Ground-space overlaps and the gap of a 5-state chain with a matrix-product ground state

On an infinite chain with the states |0⟩, |1⟩, |2⟩, |3⟩, |4⟩, Ω has amplitudes ⋯A(s₁)A(s₂)⋯, where
A(0) = [[0,0,0], [0,0,1], [1,0,0]]
A(1) = [[0,0,0], [1,0,0], [0,2,0]]
A(2) = [[2,0,0], [0,0,0], [0,0,1]]
A(3) = [[0,0,2], [1,0,0], [0,1,0]]
A(4) = [[1,0,0], [0,2,0], [0,0,2]]
In H = Σhᵢ, each h projects 2 adjacent sites on the kernel of their density matrix in Ω. Bound the bulk gap Δ.

All bounds are rounded outwards (lower ones down, upper ones up). Percentages come from the printed bounds.

The entries of A(s₁)A(s₂) give the 2-site states that occur in Ω:
(1,1): 4|22⟩ + 2|24⟩ + 2|30⟩ + 2|42⟩ + |44⟩
(1,2): 4|31⟩ + 2|33⟩
(1,3): 4|23⟩ + 2|32⟩ + 4|34⟩ + 2|43⟩
(2,1): |00⟩ + 2|12⟩ + |14⟩ + 2|32⟩ + |34⟩ + 2|41⟩ + 2|43⟩
(2,2): 2|01⟩ + |03⟩ + 4|44⟩
(2,3): |02⟩ + 2|04⟩ + 2|13⟩ + 2|33⟩ + 2|40⟩
(3,1): 2|02⟩ + |04⟩ + 2|11⟩ + 2|13⟩ + |20⟩ + |31⟩ + |33⟩ + 2|40⟩
(3,2): 4|14⟩ + 2|21⟩ + |23⟩ + 2|34⟩ + 4|41⟩ + 2|43⟩
(3,3): 2|03⟩ + 2|10⟩ + |22⟩ + 2|24⟩ + |30⟩ + 2|42⟩ + 4|44⟩
They span 9 of 25 dimensions. Products of length 2 span all 3×3 matrices and 3 sites have exactly 9 zero-energy states. So on any longer stretch those differ only by their end indices, and Ω is the infinite chain's only one.

Lower bounds. Let εₘ be the least nonzero level of m consecutive terms with open ends. Terms more than 1 apart commute, so their products are ≥ 0, and ‖h‖ ≤ 1. Squaring the block and adding its translates, as Knabe did, then gives Δ ≥ (mεₘ − 1)/(m − 1), which no length below makes positive. A semidefinite program also looks for a γ for which H² − γH splits into positive m-term pieces and positive distant products, so Δ ≥ γ.
m | largest matrix | εₘ ≥ | unknowns in the program | γ | seconds
2 | 42 | 0.1220 | 51 | fails (≈ −0.40) | 0.06
3 | 209 | 0.0984 | 2301 | fails (≈ −0.019) | 7

The transfer map E(X) = ΣA(s)XA(s)ᵀ is [[5,0,4], [2,4,1], [1,5,5]] on X₁₁,X₂₂,X₃₃ and [[2,0,2], [3,4,1], [0,2,4]] on X₁₂,X₂₃,X₃₁ (likewise transposed). From (x − 9)(x² − 5x + 11)(x³ − 10x² + 30x − 40)² = 0 its top eigenvalue is λ = 9, with left eigenvector L = diag(3, 4, 4) and right R = diag(5, 3, 5). The next in modulus is 6.203, so the correlation length is 2.69.

Inner products of n-site ground states are entries of Eⁿ, here block by block:
E²: [[29,20,40], [19,21,17], [20,45,34]]; [[4,4,12], [18,18,14], [6,16,18]]
E³: [[225,280,336], [154,169,182], [224,350,295]]; [[20,40,60], [90,100,110], [60,100,100]]
They fix δ = ‖G_XY G_YZ − G_XYZ‖, where G projects on the zero-energy states of adjacent stretches X, Y, Z. Following Fannes, Nachtergaele and Werner, cover the chain by blocks XY of m terms, s = |X| = |Z| sites apart. Each is at least εₘ(1 − G), and those projectors add up to an operator with gap at least 1 − 2δ. Averaging over the s placements gives Δ ≥ (s/m)εₘ(1 − 2δ):
2+1+2 sites: δ ≤ 0.775, no bound
2+2+2 sites: δ ≤ 0.535, no bound
Longer blocks need no diagonalization, as H_XYZ ≥ (H_XY + H_YZ)/2 has at least (1 − δ)/2 times the gap of its parts. On 2+2+2 sites δ ≤ 0.535, so ε₅ ≥ 0.0228. Then 3+3+3 sites have δ ≤ 0.376, so Δ ≥ (3/5)·0.0228·0.248 ≥ 0.00339.
Nachtergaele's martingale method instead sorts an excitation by the leftmost site Z at which it leaves the ground space. If YZ has n sites and m terms, X is infinite and δ√n < 1, then Δ ≥ εₘ(1 − δ√n)²/m:
∞+2+1 sites: δ ≤ 0.495, δ√3 ≤ 0.858, Δ ≥ 0.1220·0.142²/2 ≥ 0.00123
∞+3+1 sites: δ ≤ 0.337, δ√4 ≤ 0.674, Δ ≥ 0.0984·0.326²/3 ≥ 0.00348

One site has density matrix [[40,0,0,0,0], [0,68,0,44,0], [0,0,80,0,70], [0,44,0,92,0], [0,0,70,0,143]]/423. A single mode Σₓe^(ikx)(Oₓ − ⟨O⟩)Ω is orthogonal to Ω, so Δ is at most its energy f/S, where f and S are the Fourier sums over all x of ⟨O₀†HOₓ⟩ and of the connected Cₓ = ⟨O₀†Oₓ⟩. Cₓ and S come from unrounded values. The 9 best distinct bounds from the |s⟩⟨t| (all of these have ⟨O⟩ = 0), with k the best multiple of π/2 or π/3 for each O:
O | C₀, C₁, C₂ | f | k | S | Δ ≤
|1⟩⟨4| | 143/423, 232/3807, 0.0318 | 0.338 − 0.0620 cos k | 0 | 0.631 | 0.438
|2⟩⟨0| | 40/423, 40/3807, 0.00584 | 0.1023 − 0.01644 cos k | 0 | 0.1479 | 0.581
|2⟩⟨3| | 92/423, 40/1269, 0.0187 | 0.2239 − 0.03038 cos k | 0 | 0.4092 | 0.473
|3⟩⟨0| | 40/423, 40/3807, 40/11421 | 0.1032 − 0.02619 cos k | 0 | 0.1428 | 0.540
|3⟩⟨2| | 80/423, 40/1269, 0.0187 | 0.1971 − 0.04128 cos k | 0 | 0.3808 | 0.410
|3⟩⟨4| | 143/423, 208/3807, 0.0416 | 0.351 − 0.0799 cos k | 0 | 0.717 | 0.379
|4⟩⟨0| | 40/423, 40/1269, 0.0198 | 0.0898 − 0.00507 cos k | 0 | 0.280 | 0.303
|4⟩⟨1| | 68/423, 232/3807, 0.0318 | 0.1466 − 0.003261 cos k | 0 | 0.4535 | 0.317
|4⟩⟨3| | 92/423, 208/3807, 0.0416 | 0.2158 − 0.03498 cos k | 0 | 0.5969 | 0.303
Optimizing a plane wave of one tensor that replaces the A's on 1, 2, 3 sites (36, 180, 900 parameters, 8 s) gives Δ ≤ 0.0400, 0.0346, 0.0334 at k = 0.

So 0.00348 ≤ Δ ≤ 0.0334, a width of 90% of the upper bound. Overlapping blocks reach 10% of the upper bound, and the martingale method 10%.